The band edge of a layered potential

(a) A particle on the line has H = −d²/dx² + V (ħ²/2m = 1). V is periodic, and each period has layers of widths w = (1/2, 1/4, 1) and heights h = (0, 2, 8). Enclose the bottom E₀ of the spectrum.
(b) As in (a), with h = (0, 4, 8).
(c) As in (a), with h = (0, 6, 8).

Bounds are rounded outwards (lower ones down, upper ones up), the free gap is rounded down, and the rank-one test's sum is rounded up. Percentages come from the rounded numbers as printed.

(a) The bottom belongs to a periodic function, and H ≥ V + W′ − W² for any W. The mean of V is μ = (1/2 + 8)/(7/4) = 34/7, an upper bound. With W′ = μ − V, W passes the interfaces at 0, 17/7, 22/7, 0 plus a constant, so centring it gives E₀ ≥ 34/7 − (11/7)² = 117/49 > 2.387.

On one period −d²/dx² ≥ Δ(1 − |1⟩⟨1|), with Δ ≤ 4π²/(Σw)², the free gap, and |1⟩ the normalized constant. By Cauchy–Schwarz, H ≥ E if E < Δ and Σw/(h + Δ − E) ≤ Σw/Δ. Here 64π²/49 > 25/2 = Δ, and E = 37/10 passes the rank-one test: 5/88 + 5/216 + 5/84 ≤ 0.1395 ≤ 7/50. So E₀ ≥ 37/10 = 3.7.

For an upper bound let g be periodic with mean zero and g″ = V − μ, so that ∫Vg = −∫g′². At depth t in each layer, the first-order correction is
  g = 11/112 + 23t/14 − 17t²/7: ∫g′² = 397/1176, ∫g² = 18787/376320
  g = 5/16 − 11t/14 − 10t²/7: ∫g′² = 793/2352, ∫g² = 513/50176
  g = 3/112 − 3t/2 + 11t²/7: ∫g′² = 487/588, ∫g² = 69/1280
In all ∫g′² = 505/336, ∫g² = 12263/107520 and ∫(V − μ)g² = −4811/47040. So 1 + g gives E₀ ≤ 34/7 + (−505/336 − 4811/47040)/(7/4 + 12263/107520) < 3.996.

So 3.700 ≤ E₀ ≤ 3.996, a gap of 34% of the depth below V's mean (0.865). Numerically (uncertified) E₀ ≈ 3.9921. On the same scale the lower bounds 2.387 and 3.700 miss it by 186% and 34%, and the upper bounds 4.858 and 3.996 by 100% and 0.45%.

(b) The mean of V is μ = (1 + 8)/(7/4) = 36/7, an upper bound. With W′ = μ − V, W passes the interfaces at 0, 18/7, 20/7, 0 plus a constant, so centring it gives E₀ ≥ 36/7 − (10/7)² = 152/49 > 3.102.

Here 64π²/49 > 25/2 = Δ, and E = 4 passes the rank-one test: 1/17 + 1/50 + 2/33 ≤ 0.13943 ≤ 7/50. So E₀ ≥ 4.

At depth t in each layer, the first-order correction is
  g = 1/8 + 11t/7 − 18t²/7: ∫g′² = 31/98, ∫g² = 4523/94080
  g = 15/56 − t − 4t²/7: ∫g′² = 193/588, ∫g² = 23/3840
  g = −1/56 − 9t/7 + 10t²/7: ∫g′² = 103/147, ∫g² = 443/9408
In all ∫g′² = 113/84, ∫g² = 2719/26880 and ∫(V − μ)g² = −703/5880. So 1 + g gives E₀ ≤ 36/7 + (−113/84 − 703/5880)/(7/4 + 2719/26880) < 4.352.

So 4.000 ≤ E₀ ≤ 4.352, a gap of 44% of the depth below V's mean (0.796). Numerically (uncertified) E₀ ≈ 4.3466. On the same scale the lower bounds 3.102 and 4.000 miss it by 156% and 44%, and the upper bounds 5.143 and 4.352 by 100% and 0.68%.

(c) The mean of V is μ = (3/2 + 8)/(7/4) = 38/7, an upper bound. With W′ = μ − V, W passes the interfaces at 0, 19/7, 18/7, 0 plus a constant, so centring it gives E₀ ≥ 38/7 − (19/14)² = 703/196 > 3.586.

Here 64π²/49 > 25/2 = Δ, and E = 17/4 passes the rank-one test: 2/33 + 1/57 + 4/65 ≤ 0.13969 ≤ 7/50. So E₀ ≥ 17/4 = 4.25.

At depth t in each layer, the first-order correction is
  g = 17/112 + 3t/2 − 19t²/7: ∫g′² = 373/1176, ∫g² = 2509/53760
  g = 25/112 − 17t/14 + 2t²/7: ∫g′² = 769/2352, ∫g² = 2407/752640
  g = −1/16 − 15t/14 + 9t²/7: ∫g′² = 117/196, ∫g² = 2621/62720
In all ∫g′² = 139/112, ∫g² = 657/7168 and ∫(V − μ)g² = −2259/15680. So 1 + g gives E₀ ≤ 38/7 + (−139/112 − 2259/15680)/(7/4 + 657/7168) < 4.677.

So 4.250 ≤ E₀ ≤ 4.677, a gap of 56% of the depth below V's mean (0.759). Numerically (uncertified) E₀ ≈ 4.6698. On the same scale the lower bounds 3.586 and 4.250 miss it by 143% and 55%, and the upper bounds 5.429 and 4.677 by 100% and 0.95%.